A renormalized lower bound for a spin-½ chain with XIZ, XXX and Z terms

Each site n ∈ ℤ has a spin ½, with Pauli matrices Xₙ, Yₙ, Zₙ, and

H = Σₙ [−XₙZₙ₊₂ − 0.75 XₙXₙ₊₁Xₙ₊₂ − 0.5 Zₙ].

Bound the ground-state energy per site, e, by consistent marginals that a matrix-product tensor compresses.

Bounds are rounded outwards (lower ones down, upper ones up). Gaps come from the printed numbers.

Take the matrix-product state with A(↑) = [[25, −3], [−3, −12]] and A(↓) = [[13, 6], [6, 0]]. On the entries 11, 12, 22 of a symmetric M, its transfer map M → ΣAMAᵀ is [[794, 6, 45], [3, −255, 36], [45, 72, 144]], with leading eigenvalue 797.16. Contracting with the fixed point [[0.935, 0.005], [0.005, 0.065]] (shown rounded) on both sides gives ⟨XₙZₙ₊₂⟩ = 0.4716, ⟨XₙXₙ₊₁Xₙ₊₂⟩ = 0.5939 and ⟨Zₙ⟩ = 0.5615, so e ≤ −1.1977. Bond dimension χ = 32 gives e ≤ −1.206134. The best product state found has −1.171790, which puts the correlation energy at about 0.034344. Gaps to −1.206134, in brackets below, are fractions of that.

Minimizing the energy over density matrices of a window whose left and right marginals agree gives e ≥ −1.346 on 3 sites (407%), −1.267 on 4 (177%), −1.2106 on 5 (13%), −1.20653 on 6 (1.2%) and −1.20624 on 7 (0.31%), the last in 4 s.

Beyond six sites, keep only ω = (1⊗W⊗1)ρ(1⊗W⊗1)ᵀ, of side 4χ², where W sends the inner spins to the product of their matrices: ↑↑ → [[634, −39], [−39, 153]], ↑↓ → [[307, 150], [−111, −18]], ↓↑ → [[307, −111], [150, −18]], ↓↓ → [[205, 78], [78, 36]], and so on. If R and L multiply in one more spin's matrix on the right and on the left, the next length's ω′ ⪰ 0 has tr_right ω′ = (1⊗R)ω(1⊗R)ᵀ and tr_left ω′ = (L⊗1)ω(L⊗1)ᵀ. The true state meets all these conditions whatever the tensor, so each entry below is a lower bound on e. A column ends when it stalls, closes the gap or grows costly.

sites | side of ρ | the tensor above | a χ = 3 tensor with energy −1.20564 | a χ = 4 tensor with energy −1.206075
8 | 256 | −1.20653 (1.2%), 0.4 s | −1.20624 (0.31%), 0.9 s | −1.206201 (0.20%), 4 s
12 | 4096 | −1.20653 (1.2%), 0.7 s | −1.206194 (0.17%), 3 s | −1.206152 (0.052%), 18 s
16 | 65536 | not run | −1.206194 (0.17%), 5 s | −1.206152 (0.052%), 36 s

Compression leaves a gap of 0.000018 at best in this table, 5.9 times smaller than the 0.000106 of seven full sites. A random χ = 2 tensor gives −1.20653 (1.2%) on 12 sites. Altogether −1.206152 ≤ e ≤ −1.206134. The lower bound comes from the table's entry for 16 sites and χ = 4, and the upper from the state with χ = 32, by separate certificates that are not printed.

uncertified mean | optimum on 16 sites, χ = 4 | a trial state of large χ
XₙZₙ₊₂ | 0.4985 | 0.4984
XₙXₙ₊₁Xₙ₊₂ | 0.5741 | 0.5742
Zₙ | 0.5542 | 0.5542